How low can the lattice energy of rigid-ion CsScO₂ be, over all crystal structures?

Ions are modelled as classical hard spheres with central point charges: Cs⁺ of radius 1.7 Å, Sc³⁺ of radius 0.75 Å and O²⁻ of radius 1.4 Å. Two ions that don't overlap have the energy Z_i Z_j/r, with r in Å, so the unit is e²/(4πε₀ Å), about 14.4 eV. The radii only define a model, which needn't reproduce a real compound. Bound E₀, the infimum of the Ewald energy per formula unit over all periodic arrangements with the composition CsScO₂, at any density and with any cell.

Bounds are rounded outwards (lower ones down, upper ones up), and the separate crystals' energies up. Gaps come from the printed bounds, as does the final percentage saved, which is rounded up.

Onsager spreads each charge over its ion's surface. By Newton's theorem no pair energy changes, and the total with the self-energies Z²/(2R) is a nonnegative field energy. So E₀ ≥ −(1/1.7 + 9/0.75 + 8/1.4)/2 ≈ −(0.5882 + 12 + 5.7143)/2 ≥ −9.16. Shells of like sign may overlap, since that only lowers their repulsion. So the cations' shells can grow by δ if the anions' shrink by δ. The best δ solves 1/(1.7 + δ)² + 9/(0.75 + δ)² = 8/(1.4 − δ)², and δ = 0.37 gives E₀ ≥ −(1/2.07 + 9/1.12 + 8/1.03)/2 ≈ −(0.4831 + 8.0357 + 7.767)/2 ≥ −8.15.

The contact distances are Cs–Cs 3.4, Cs–Sc 2.45, Cs–O 3.1, Sc–Sc 1.5, Sc–O 2.15, O–O 2.8, and the radius ratios are 1.21 and 0.54. Each structure type (or its antitype) below has its free parameters tuned within a range and is shrunk until ions touch. Only the nearest shells are listed.
type | O around Cs | O around Sc | touching, to 0.5% | volume (Å³) | E, at most
α-NaFeO₂ (c/a = 6) | 6 at 3.10, 2 at 4.41 | 6 at 2.21, 6 at 4.06 | Cs–Cs, Cs–O | 68.4 | −6.551
γ-LiFeO₂ (c/a = 1.8) | 4 at 3.10, 2 at 3.30 | 2 at 2.20, 4 at 3.10 | Cs–O | 102 | −5.663
chalcopyrite (c/a = 1.5) | 4 at 3.10, 4 at 4.36 | 4 at 2.43, 4 at 4.76 | Cs–O | 119 | −5.652
The first is R-3m (hexagonal axes) with a = 3.406 and c/a = 5.996, Cs at (0, 0, 0), Sc at (0, 0, 1/2), O at (0, 0, 0.216). Separate crystals, (1/2) Cs₂O (fluorite type, −1.625 each) + (1/2) Sc₂O₃ (corundum type, −11.621 each), give −6.623, which is lower.
The α-NaFeO₂ type lies 1.599 above the better smearing bound. Overlapping shells account (from unrounded values) for 1.7% (Cs–Cs), and field energy for the rest.

More generally, replace each pair energy by a smooth h_ij(r) that is no larger beyond contact. If the matrix of Fourier transforms ĥ_ij(k) is positive semidefinite, the sum of h over all pairs and self-pairs is a sum of squares over k, so E₀ ≥ −[h_CsCs(0) + h_ScSc(0) + 2h_OO(0)]/2. A semidefinite program takes h_ij as a Gaussian-smoothed pair energy plus a polynomial in r² times a Gaussian, and interval arithmetic verifies it. Its dual is the relaxed optimum, a set of neighbour shells (uncertified, and counted only above 0.02 neighbours) that no crystal need have. Gaps are relative to the best lattice energy found.
method | O touching Cs | O touching Sc | h_CsCs(0), h_ScSc(0), h_OO(0) | lower bound | gap | seconds (per Gaussian width)
ionic radii | – | – | 0.588, 12.000, 2.857 | −9.16 | 38% | –
shifted radii | – | – | 0.483, 8.036, 3.883 | −8.15 | 23% | –
degree 3 | 3.33 | 10.5 | 0.5073, 7.0993, 3.5874 | −7.391 | 12% | 0.3
degree 7 | 2.37 | 9.65 | 0.430, 6.592, 3.740 | −7.251 | 9.5% | 0.8
degree 15 | 2.35 | 9.5 | 0.4212, 6.4494, 3.7943 | −7.230 | 9.2% | 1.3
degree 23 | 2.33 | 9.5 | 0.421, 6.456, 3.791 | −7.230 | 9.2% | 2.3
So −7.230 ≤ E₀ ≤ −6.623.

nearest shells | relaxed optimum | α-NaFeO₂ type
Cs around Cs | – | 6 at 3.41, 6 at 5.90
Sc around Cs | 2.51 at 3.99, 1.79 at 5.47 | 6 at 3.93, 6 at 5.20
O around Cs | 2.33 at 3.10, 1.57 at 4.86 | 6 at 3.10, 2 at 4.41
Sc around Sc | 11.1 at 2.98, 10.7 at 4.38 | 6 at 3.41, 6 at 5.90
O around Sc | 9.5 at 2.15, 8.45 at 3.74 | 6 at 2.21, 6 at 4.06
O around O | 10.8 at 2.80, 15.4 at 4.24 | 3 at 2.82, 6 at 3.41
Without the hard cores between like charges, the bound falls to −7.269, and the optimum has O–O pairs at 2.71.

So forming CsScO₂ from the separate crystals above can save at most 9.2% of their lattice energy.